Lowest level of a polyomino of 13 squares with free, attractive and hard walls

· A B C D
E F G H I
J K L M ·

In the union of these 13 unit squares, a particle has the energy ∫|∇ψ|² + ∮αψ², so that ∂ψ/∂n + αψ = 0 on the boundary. Here α = ∞ (hard, ψ = 0) along the top of ABCD and the right of M; α = −1 along the left of EJ, the left of A and the bottom of I; and α = 0 (free, or Neumann) on every other wall. Bound the lowest eigenvalue λ, in the continuum, and decide its sign. Where is the coarse lower bound's slack?

Bounds are rounded outwards (lower ones down, upper ones up). Gaps come from the printed numbers.

Along a straight run of squares, the energy per unit probability is at least the lowest level of an interval with the same length and end coefficients.

direction | runs | length | α at the ends | level ≥
along x | ABCD | 4 | −1, 0 | −1.0014
along x | EFGHI | 5 | −1, 0 | −1.0002
along x | JKLM | 4 | −1, ∞ | −0.9987
along y | AFK, BGL, CHM | 3 | 0, ∞ | 0.2741
along y | DI | 2 | −1, ∞ | −0.9169
along y | EJ | 2 | 0, 0 | 0

No square's two runs are cheaper than D's, so slicing gives λ ≥ −1.9183.

From above, try a piecewise bilinear ψ with these corner values:

 ·  0  0  0  0  0
17  5  1  0  0  0
17  6  2  1  0  0
17  6  2  1  0  ·

Summed over A to M, ∫|∇ψ|² = (94 + 4 + 0 + 0 + 796 + 102 + 12 + 4 + 0 + 726 + 96 + 6 + 6)/6 = 923/3 and ∫ψ² = (124 + 4 + 0 + 0 + 4954 + 492 + 42 + 4 + 0 + 5124 + 624 + 84 + 12)/36 = 2866/9. The integral of ψ² is 1759/3 where α = −1. So λ ≤ −1254/1433 ≤ −0.8750.

Hersch's method gives each shared edge its own number p, and adds p∫ψ² over that edge to the energy on one side and −p∫ψ² on the other, which changes nothing in total. Each square then separates into intervals with these Robin coefficients at their ends (α at walls), and λ is at least the lowest square's level. The table gives each interval's two coefficients and its ground state, with rounded constants and coordinates measured within the square, and adds up the exact levels, each rounded down.

square | x ends: ground state | y ends: ground state | level ≥
A | (−1, 1.213): sinh(0.968(1−x) + 1.1) | (−1.007, ∞): sinh(0.145(1−y)) | −0.9373 − 0.0211 = −0.9584
B | (−1.213, 1.011): cosh(1.23(1−x) + 1.2) | (−0.805, ∞): sin(0.750(1−y)) | −1.5218 + 0.5626 = −0.9592
C | (−1.011, 0.592): cosh(1.08(1−x) + 0.61) | (−0.929, ∞): sin(0.458(1−y)) | −1.1694 + 0.2099 = −0.9595
D | (−0.592, 0): cosh(0.854(1−x)) | (−1.075, ∞): sinh(0.478(1−y)) | −0.7294 − 0.2285 = −0.9579
E | (−1, 1.261): sinh(0.961(1−x) + 1.0) | (−0.034, 0): cosh(0.185(1−y)) | −0.9242 − 0.0344 = −0.9586
F | (−1.261, 1.126): cosh(1.27(1−x) + 1.4) | (−0.063, 1.007): cos(0.814y + 0.077) | −1.6210 + 0.6623 = −0.9587
G | (−1.126, 1.166): sinh(1.12(1−x) + 2.0) | (−0.249, 0.805): cos(0.547y + 0.43) | −1.2575 + 0.2990 = −0.9585
H | (−1.166, −0.018): cosh(1.34(1−x) − 0.013) | (0.117, 0.929): cos(0.918y − 0.13) | −1.8009 + 0.8428 = −0.9581
I | (0.018, 0): cos(0.134(1−x)) | (−1, 1.075): sinh(0.988(1−y) + 1.6) | 0.0178 − 0.9771 = −0.9593
J | (−1, 1.022): sinh(0.997(1−x) + 2.2) | (0, 0.034): cos(0.183y) | −0.9932 + 0.0336 = −0.9596
K | (−1.022, 1.108): sinh(1.01(1−x) + 1.5) | (0, 0.063): cos(0.248y) | −1.0190 + 0.0616 = −0.9574
L | (−1.108, 1.264): sinh(1.09(1−x) + 1.3) | (0, 0.249): cos(0.479y) | −1.1872 + 0.2296 = −0.9576
M | (−1.264, ∞): sinh(0.914(1−x)) | (0, −0.117): cosh(0.349y) | −0.8351 − 0.1218 = −0.9569

Hence λ ≥ −0.9596, set by J. Subdividing tightens this. Each row below uses the optimal p on its grid for the lower bound, and Rayleigh–Ritz with piecewise biquadratic functions for the upper one. The best trial state's kinetic energy is 1.13. Graded parts grow as 1:3:5:… from both ends.

parts per side | numbers p | functions | lower | upper | gap/kinetic energy | time
1 | 18 | 57 | −0.9590 | −0.9524 | 0.58% | 9 ms
2 equal | 88 | 219 | −0.9567 | −0.9543 | 0.21% | 20 ms
4 graded | 384 | 855 | −0.95544 | −0.95477 | 0.059% | 40 ms
8 graded | 1600 | 3375 | −0.95504 | −0.95485 | 0.017% | 0.1 s
16 graded | 6528 | 13407 | −0.954923 | −0.954871 | 0.0046% | 0.6 s

The attraction pulls λ below zero, which the bilinear trial state is the first to prove.

With undivided squares, the best p makes all 13 levels equal, and their Lagrange multipliers act as probabilities. On the best trial state the 13 inequalities have a total slack of −0.954871 − (−0.9590) ≈ 0.0041. The shares, uncertified, are:

square | multiplier | trial probability | slack
J | 44.9% | 45.2% | 1.2%
E | 42.9% | 42.6% | 38.5%
K | 5.9% | 5.7% | 1.8%
F | 4.3% | 4.4% | 42.5%
A | 0.7% | 0.9% | 10.3%
L | 0.7% | 0.7% | 0.2%
M | 0.1% | <0.1% | 0.7%
H | <0.1% | <0.1% | 3.0%
I | <0.1% | <0.1% | 1.2%
the other four together | 0.5% | 0.5% | 0.6%